Four strictly correlated electrons in a dome-shaped dot with a dome-shaped core

In the continuous plane, four electrons have a density ρ that is the sum of a part ∝ (1 − r²/4)^(3/2) for r < 2, holding 1, and a part ∝ (1 − r²/100) for r < 10, holding 3. Pairs at distance d repel with w = 1/√(d² + 1). V is the least mean repulsion of any plan, a joint distribution of the 4 positions with density ρ.

Bounds on V are rounded outwards (lower ones down, upper ones up), and percentages come from the printed numbers.

A first bound uses only ∫r²ρ = 1·(8/7) + 3·(100/3) = 708/7. As Σ_{i<j} d² = 4Σ|r_i|² − |Σr_i|², the mean d² of the 6 pairs is at most (2/3)·(708/7) ≈ 67.4, and since w is falling and convex in d², V is at least 6 times w at that d²: V ≥ 0.725.

Upper bounds. The mean number N(r) within r is 1, 2, … at r = 1.49, 4.28, 6.50. Cut ρ into 1600 thin annuli of equal weight, deal them into 400 equally likely configurations, optimize each one's angles and rotate it at random. Placing electrons at N(r) = t, 1 + t, 2 + t, … for 0 < t < 1 gives V ≤ 0.942299, the zigzag t, 2 − t, 2 + t, 4 − t gives 0.911714, and annealing the deal gives 0.910212 (2 s).

Lower bounds. Suppose w ≥ g = u(r) + u(r′) + Σ_{l≤L} K_l(r, r′) cos lθ at all radii and mutual angles θ, where each kernel K_l is positive semidefinite. Summed over all pairs and self-pairs, its term is a sum of squared multipole moments, which average at least those of ρ (zero for l > 0). So V ≥ 3∫ρu + ½∬ρρK₀ − ½Σ∫ρK_l(r, r). A semidefinite program finds g in 18 radial splines, and interval arithmetic checks it everywhere, lowering it slightly where needed. Gaps to the best plan are relative to its repulsion:
L | unknowns | V ≥ | gap | time | g at r = r′ = 4.3
0 | 171 | 0.825179 | 9.3% | 4 s | 0.116
1 | 342 | 0.909959 | 0.028% | 6 s | 0.156 + 0.046 cos θ
2 | 513 | 0.909966 | 0.027% | 9 s | 0.157 + 0.047 cos θ
3 | 684 | 0.909986 | 0.025% | 7 s | 0.156 + 0.047 cos θ
Terms of g under 0.0005 in size are left out.

So 0.909986 ≤ V ≤ 0.910212. What follows is uncertified.

The bound's derivative approximates the Kantorovich potential v = δV/δρ; a trap −v would balance the repulsion. The last three columns are averages over the best plan, for an electron at r and for the count within r:
r | N(r) | ρ | v − v(8.6) | outward force | distance to nearest neighbour | count's variance
0.56 | 0.20 | 0.20 | 0.508 | 0.035 | 4.1 | 0.16
1 | 0.57 | 0.15 | 0.485 | 0.064 | 3.7 | 0.24
1.5 | 1.01 | 0.076 | 0.443 | 0.10 | 3.0 | 0.01
2.6 | 1.39 | 0.018 | 0.336 | 0.089 | 3.6 | 0.24
3.8 | 1.80 | 0.016 | 0.238 | 0.074 | 4.3 | 0.16
4.7 | 2.18 | 0.015 | 0.176 | 0.063 | 4.9 | 0.17
5.6 | 2.59 | 0.013 | 0.123 | 0.054 | 5.5 | 0.34
6.5 | 3.00 | 0.011 | 0.0787 | 0.046 | 6.3 | 0.56
7.4 | 3.39 | 0.0086 | 0.0412 | 0.038 | 7.4 | 0.24
8.6 | 3.80 | 0.0050 | 0 | 0.031 | 8.0 | 0.16

How closely the rounded series for g follow w at r = r′ = 4.3 (rounded and not yet lowered, they can slightly exceed it):
θ | w | L = 1 | L = 2 | L = 3
15° | 0.665 | 0.200 | 0.202 | 0.201
30° | 0.410 | 0.196 | 0.198 | 0.197
45° | 0.291 | 0.189 | 0.190 | 0.189
60° | 0.227 | 0.179 | 0.181 | 0.180
75° | 0.188 | 0.168 | 0.169 | 0.168
90° | 0.162 | 0.156 | 0.157 | 0.156
105° | 0.145 | 0.144 | 0.145 | 0.144
120° | 0.133 | 0.133 | 0.134 | 0.133
150° | 0.120 | 0.116 | 0.116 | 0.115
180° | 0.116 | 0.110 | 0.110 | 0.109

Each program's dual is a relaxed pair distribution. In any plan 4 + 2⟨Σ_{i<j} cos lθ⟩ is a mean square, but these distributions need to keep it nonnegative only for l ≤ L:
l | L = 1 | L = 2 | L = 3 | plan
1 | 0.5 | 0.5 | 0.5 | 0.5
2 | 0.6 | 0.5 | 0.5 | 0.5
3 | 7 | 6 | 6 | 6
4 | 6 | 5 | 6 | 6
5 | 2.9 | 2.5 | 1.8 | 1.5
6 | 6 | 5 | 4 | 5

Some of the plan's configurations, as radii and angles from the outermost, with their repulsion before rounding:
6.4 at 0°, 4.5 at 122°, 4.4 at 238°, 0.39 at 1°: repulsion 0.924
8.2 at 0°, 4.0 at 123°, 4.0 at 238°, 0.69 at 1°: repulsion 0.902
9.2 at 0°, 4.8 at 137°, 3.0 at 250°, 0.92 at 38°: repulsion 0.889
7.1 at 0°, 6.6 at 155°, 2.3 at 258°, 1.1 at 75°: repulsion 0.912
7.4 at 0°, 7.0 at 173°, 1.6 at 267°, 1.4 at 85°: repulsion 0.921